Chiral Rabi model with a Kerr term: lowest level of a sector

A doublet (σz = ±1, σ₊ = σ₋† = |↑⟩⟨↓|) couples to untruncated oscillators a and b. In units of a's quantum,
H = a†a + b†b + σz + 0.05a†²a² + 0.8(aσ₊ + a†σ₋) + 0.8(b†σ₊ + bσ₋).
Enclose the lowest energy E among the states that H connects to |0,0,↓⟩ (no quanta in a, none in b).

Bounds, which may include a small safety margin, are rounded outwards (lower ones down, upper ones up). Gaps, misses and percentage errors come from the printed numbers.

aσ₊ annihilates |0,0,↓⟩, and b†σ₊ and a†σ₋ alternately generate |0,0,↓⟩, |0,1,↑⟩, |1,1,↓⟩, |1,2,↑⟩, |2,2,↓⟩, …. In this chain d(n) = ⟨n|H|n⟩ and β(n) = ⟨n−1|H|n⟩², counting sites from 0.
|j,j,↓⟩: d(2j) = j + j − 1 + 0.05j(j−1) = 0.05j² + 1.95j − 1, β(2j) = 0.64j.
|j,j+1,↑⟩: d(2j+1) = j + (j+1) + 1 + 0.05j(j−1) = 0.05j² + 1.95j + 2, β(2j+1) = 0.64(j+1).
Thus d = −1, 2, 1, 4, 3.1, 6.1, 5.3, 8.3, … and β = 0, 0.64, 0.64, 1.28, 1.28, 1.92, 1.92, 2.56, ….

For any weight q > 0, a link can lower the energy by at most qψ(n)² + (β/q)ψ(n−1)², by a completed square. So H ≥ diag R, with R(n) = d(n) − q(n) − β(n+1)/q(n+1) and q(0) = 0. The weights q(2j) = 2j and q(2j+1) = 2(j+1) give
R(2j) = 0.05j² + 1.95j − 1 − 2j − 0.32 = 0.05j² − 0.05j − 1.32,
R(2j+1) = 0.05j² + 1.95j + 2 − 2(j+1) − 0.32 = 0.05j² − 0.05j − 0.32.
So R = −1.32, −0.32, −1.32, −0.32, −1.22, … and E ≥ R(0) = −1.32.

Now keep sites 0 to 3 exact. For the tail, q(2j) = 1.6j and q(2j+1) = 1.6(j+1) give
R(2j) = 0.05j² + 1.95j − 1 − 1.6j − 0.4 = 0.05j² + 0.35j − 1.4,
R(2j+1) = 0.05j² + 1.95j + 2 − 1.6(j+1) − 0.4 = 0.05j² + 0.35j.
Beyond site 3, R(n) ≥ R(4) = −0.5 ≥ x = −1.2213, so there the pivots of H − x, eliminated inwards by p(n) = d(n) − x − β(n+1)/p(n+1), are at least q(n). From q(4) = 3.2, rounding down:
p(3): 5.2213 − 1.28/3.2 → 4.8213
p(2): 2.2213 − 1.28/4.8213 → 1.9558
p(1): 3.2213 − 0.64/1.9558 → 2.894
p(0): 0.2213 − 0.64/2.894 → 0.0001
All are positive, so E ≥ −1.2213. The state ψ = (200, −55, 22, −5) has Σψ² = 43534 and Σdψ² = −40000 + 6050 + 484 + 100 = −33366, and the links subtract 2(11000√0.64 + 1210√0.64 + 110√1.28) ≥ 19784.9, so ⟨H⟩ ≤ (−33366 − 19784.9)/43534 ≤ −1.2209.

The coupling lowers the level by S = d(0) − E ≈ 0.221. Each row is a separate certificate, whose pivots keep more digits than the worked ones.
last site kept | lower (pivots) | upper (chain cut there) | gap/S | time
1 | −1.227 | −1.199 | 0.13 | 3 ms
2 | −1.2229 | −1.2184 | 0.020 | 3 ms
3 | −1.22116 | −1.22091 | 0.0011 | 3 ms
4 | −1.221109 | −1.221089 | 9.0e-5 | 4 ms
5 | −1.22110202 | −1.22110127 | 3.4e-6 | 5 ms
6 | −1.221101848 | −1.221101811 | 1.7e-7 | 3 ms

The bound −1.32 misses by 45% of S, of which 72% is ⟨R⟩ − R(0) and 28% the dropped squares. Uncertified, ⟨a†a⟩ ≈ 0.0124, ⟨b†b⟩ ≈ 0.0831 and ⟨σz⟩ ≈ −0.859.

Second-order perturbation theory about site 0 gives −1 − 0.64/3 ≈ −1.213333, which is too high by 3.5% of S. Fourth order adds (0.64/3²)(0.64/3 − 0.64/2) ≈ −0.007585, and the sum, −1.220918, is too high by 0.083% of S.

With the couplings scaled by λ, new round weights, and the miss and S taken from each row's upper bound:
λ | bound from the least R | E | its miss/S
0.25 | −1.02000 | [−1.01337, −1.01336] | 50%
0.5 | −1.0800 | [−1.0539, −1.0538] | 49%
1.5 | −1.720 | [−1.520, −1.519] | 39%
2 | −2.280 | [−1.978, −1.977] | 31%
3 | −3.880 | [−3.430, −3.429] | 19%